Closed-walk bounds for the Kitaev model on a 1/4-depleted square lattice, K = (1, 1, 3, 2)

Spins 1/2, with their three Pauli matrices Γ, sit on an infinite square lattice with 1/4 of its sites removed. Its 2D cell has six sites (A1 to A4, B1, B2), and A3(0,−1) is A3 shifted by (0,−1) cells. Each cell's nine bonds form four symmetry classes:
class 1, K₁ = 1: A1–A3(0,−1), A2–A4(−1,0) (making dimers)
class 2, K₂ = 1: A1–A2, A3–A4 (making dimers)
class 3, K₃ = 3: B1–B2 (making dimers)
class 4, K₄ = 2: A1–B2, A2–B1, A3–B1, A4–B2 (making three-site paths)
A site uses a different Γ for each of its bonds in H = Σ K ΓᵢΓⱼ. Bound the ground-state energy per site, e, without assuming a flux sector.

Bounds are rounded outwards (lower ones down, upper ones up), and any percentage after “over” down. Gaps come from the printed bounds.

Kitaev's mapping turns H into free Majorana fermions with conserved bond signs uᵢⱼ = −uⱼᵢ = ±1. For the best signs, e = −⟨|ε|⟩/2, averaged over the eigenvalues ε of Mᵢⱼ = iKuᵢⱼ. Row sums show |ε| ≤ 7. The moments μₙ = ⟨εⁿ⟩ count closed walks, and odd loops cancel against their reverses. Let w₁, w₂ be the mean product of iu around these loops, from −1 (π flux) to 1:
w₁: A1–A2–B1–B2, two squares a cell
w₂: A1–A2–B1–A3–A4–B2, one hexagon a cell
With ΣK² = 6 at A1 and 17 at B1,
  μ₂ = 29/3
  μ₄ = 191 + 32w₁
  μ₆ = 12977/3 + 1344w₁ + 32w₂
  μ₈ = 305645/3 + 43904w₁ + (6272/3)w₂

Cauchy–Schwarz gives e ≥ −√μ₂/2 ≥ −1.5546. An even polynomial that touches t = |ε| from above at 2 and 9/2 uses more:
  66420 + 26365t² − 920t⁴ + 16t⁶ − 79092t = (t − 2)²(2t − 9)²(205 + 52t + 4t²) ≥ 0.
Averaging gives 79092⟨|ε|⟩ ≤ 644317/3 − 7936w₁ + 512w₂, which is at most 669661/3, at w₁ = −1 and w₂ = 1. So e ≥ −669661/474552 > −1.4112.

For a trial sector, take u = 1 along each bond as listed, but −1 on A1–A3(0,−1) and A4–B2, repeated in every cell. Then w₁ = −1 and w₂ = 1, and this sector has μ₄ = 159 and μ₆ = 9041/3. Hölder's inequality gives e ≤ −√(μ₂³/μ₄)/2 ≤ −1.1917, and polynomials under |ε| of degree 8, 12, 16, 20 and 60 give −1.3182, −1.3431, −1.3590, −1.3655 and −1.3731. An uncertified band sum is −1.3738.

Any even polynomial above |ε| on [0, 7] bounds e from below once every loop is given its worst flux. A linear program picks one of each degree, and Sturm's theorem checks it. The last two columns describe the uncertified optimum, and like the gap they use the loop relations.
degree | loop types | e ≥ | with loop relations | relative gap to −1.3731 | touches at t | w₁, w₂
2 | 0 | −1.5546 | −1.5546 | 13% | 3.1 | –
4 | 1 | −1.4991 | −1.4991 | 9.2% | 2.8, 7.0 | −1
6 | 2 | −1.4085 | −1.4085 | 2.6% | 1.7, 4.4 | −1, 1
8 | 2 | −1.4044 | −1.4044 | 2.3% | 1.7, 4.4, 7.0 | −1, 1
10 | 4 | −1.3844 | −1.3844 | 0.82% | 1.2, 2.9, 4.6 | −0.99, 1
12 | 9 | −1.3844 | −1.3832 | 0.74% | 1.1, 2.8, 4.5, 7.0 | −1, 1
14 | 22 | −1.3815 | −1.3801 | 0.51% | 1.0, 2.6, 4.0, 4.6 | −1.00, 1
16 | 39 | −1.3804 | −1.3798 | 0.49% | 1.0, 2.6, 3.8, 4.6, 7.0 | −1, 1
18 | 79 | −1.3804 | −1.3778 | 0.34% | 0.9, 2.2, 3.0, 4.5, 4.8 | −1.00, 1
20 | 191 | −1.3804 | −1.3775 | 0.32% | 0.9, 2.0, 2.9, 4.5, 4.7 | −1.00, 1
The 15432 loop relations at degree 20 are among the linear inequalities that follow when two loops' signs fix that of a third.

The best lower bound is the table's entry for degree 20 with loop relations, from a separate polynomial that isn't printed. So −1.3775 ≤ e ≤ −1.3731. At degree 20 with the loop relations, w₁ ≥ −0.92 would force e ≥ −1.3729, so over 96% of those squares have π flux; and w₂ ≤ 0.87 would force e ≥ −1.3728, so over 93% of those hexagons have zero flux.